Freezing one spin at a time: a lower bound for an 11-site piece of the triangular lattice in the Hubbard model

The sites, with one orbital each, lie on a triangular grid:

 1
   2   3   4
 5       6   7   8
   9  10      11

The 14 nearest-neighbour bonds are 1–2–3–4, 6–7–8, 9–10, 2–5, 3–6, 4–6, 4–7, 5–9, 6–10, 7–11 and 8–11. The Hamiltonian is H = −t Σ hᵢⱼ + U Σ nᵢ↑nᵢ↓, where hᵢⱼ = Σσ (c†ᵢσ cⱼσ + h.c.) hops along a bond. Here t = 1 and U = 2, so energies are in units of t.

We bound E₀, the lowest energy of this finite lattice model with six electrons, from below using only 11×11 matrices.

Bounds are rounded outwards (lower ones down, upper ones up), unless marked “about”. Gaps and percentages come from the printed numbers.

The one-electron levels are −2.999, −1.942, −1.360, −1.236, −0.106, 0.406, 0.873, 1, 1.518, 1.594 and 2.252, so six free electrons close a shell below a gap of 0.124. Minimizing the one-body part and the interaction separately gives about −12.60. From above, the best determinant found, with Sᶻ = 1, gives −11.023 and a Lanczos vector of spin 1 over 27,225 determinants gives E₀ ≤ −11.276, a correlation energy of 0.253.

Every multiplet has a state with three electrons of each spin. Write H = H↑ + H↓, where H↑ has the up spins' one-body terms and half of the interaction. The down electrons don't move in H↑ (a Falicov–Kimball model), so its minimum is found by freezing them on three sites, raising those by 1, and filling the lowest three levels. H↓ has the same minimum. There are 165 patterns, in 129 symmetry classes, and all were bounded in interval arithmetic in <0.01 s. These are the lowest eight and the highest two. A bond is cut if just one of its ends holds a frozen electron.

frozen on | equivalent patterns | bonds cut | moving electrons there | energy ≥
{1, 9, 10} | 1 | 3 | 0.16 | −6.0569
{1, 2, 10} | 1 | 4 | 0.22 | −5.9800
{5, 9, 10} | 1 | 2 | 0.17 | −5.9732
{1, 3, 10} | 1 | 6 | 0.27 | −5.9500
{1, 4, 10} | 1 | 6 | 0.27 | −5.9442
{3, 9, 10} | 1 | 5 | 0.27 | −5.9350
{1, 6, 10} | 1 | 5 | 0.28 | −5.9245
{4, 9, 10} | 1 | 5 | 0.28 | −5.9237
{4, 6, 7} | 1 | 5 | 0.59 | −5.4971
{3, 6, 7} | 1 | 7 | 0.68 | −5.4625

With {1, 9, 10} frozen, the filled levels are −2.965, −1.834 and −1.258, and the next is −0.564. Before rounding, the filled levels add up to the table's first energy, so E₀ ≥ 2×(−6.0569) = −12.1138. That closes 37% of the distance from −12.60 to the upper bound and leaves 331% of the correlation energy.

Nothing yet makes the frozen and the moving electrons share one density, as the two spins do at Sᶻ = 0 in any multiplet. Adding Σ wᵢ(nᵢ↑ − nᵢ↓) to H↑ and subtracting it from H↓ leaves H unchanged, and keeps the halves mirror images. A moving electron now pays wᵢ and a frozen one −wᵢ. The table gives mean densities per spin and site for the pattern above, each rounded on its own, and tuned values of w, with w₁ = 0.

equivalent sites | frozen | moving | trial state | w
1 | 1 | 0.07 | 0.17 | 0
2 | 0 | 0.44 | 0.34 | 0.24
3 | 0 | 0.30 | 0.28 | 0.21
4 | 0 | 0.30 | 0.26 | 0.21
5 | 0 | 0.37 | 0.25 | 0.16
6 | 0 | 0.35 | 0.30 | 0.24
7 | 0 | 0.36 | 0.33 | 0.27
8, 11 | 0 | 0.36 | 0.28 | 0.15
9 | 1 | 0.07 | 0.28 | 0.11
10 | 1 | 0.03 | 0.24 | 0.1

lowest patterns now | bonds cut | filled levels' sum ≥ | Σw over the pattern | energy ≥
{7, 8, 11} | 2 | −5.2199 | 0.57 | −5.7899
{3, 4, 9} | 6 | −5.2595 | 0.53 | −5.7895
{2, 3, 7} | 8 | −5.0686 | 0.72 | −5.7886
{3, 9, 10} | 5 | −5.3682 | 0.42 | −5.7882
{1, 2, 3} | 3 | −5.3366 | 0.45 | −5.7866
{2, 7, 10} | 9 | −5.1756 | 0.61 | −5.7856

So E₀ ≥ 2×(−5.7899) = −11.5798, and the gap shrinks by 64%, to 120% of the correlation energy. For other U and electron numbers N the same steps give:

U | N | a lowest pattern at w = 0 | bonds cut | E₀ ≥ | with tuned w | E₀ ≤ (determinant)
−4 | 6 | {2, 6, 8} | 9 | −19.062 | −18.804 | −17.135
0.5 | 6 | {1, 9, 10} | 3 | −12.440 | −12.223 | −12.143
4 | 6 | {1, 9, 10} | 3 | −11.871 | −11.158 | −9.633
8 | 6 | {1, 9, 10} | 3 | −11.633 | −10.808 | −8.133
16 | 6 | {1, 9, 10} | 3 | −11.451 | −10.580 | −7.387
2 | 2 | {1} | 1 | −5.994 | −5.742 | −5.667
2 | 4 | {9, 10} | 2 | −9.696 | −9.303 | −9.046
2 | 8 | {1, 4, 5, 8} | 8 | −13.130 | −12.689 | −12.090
2 | 10 | {4, 6, 8, 9, 11} | 9 | −11.994 | −11.558 | −10.629
2 | 12 | {2, 6, 7, 8, 9, 11} | 9 | −9.600 | −8.862 | −7.742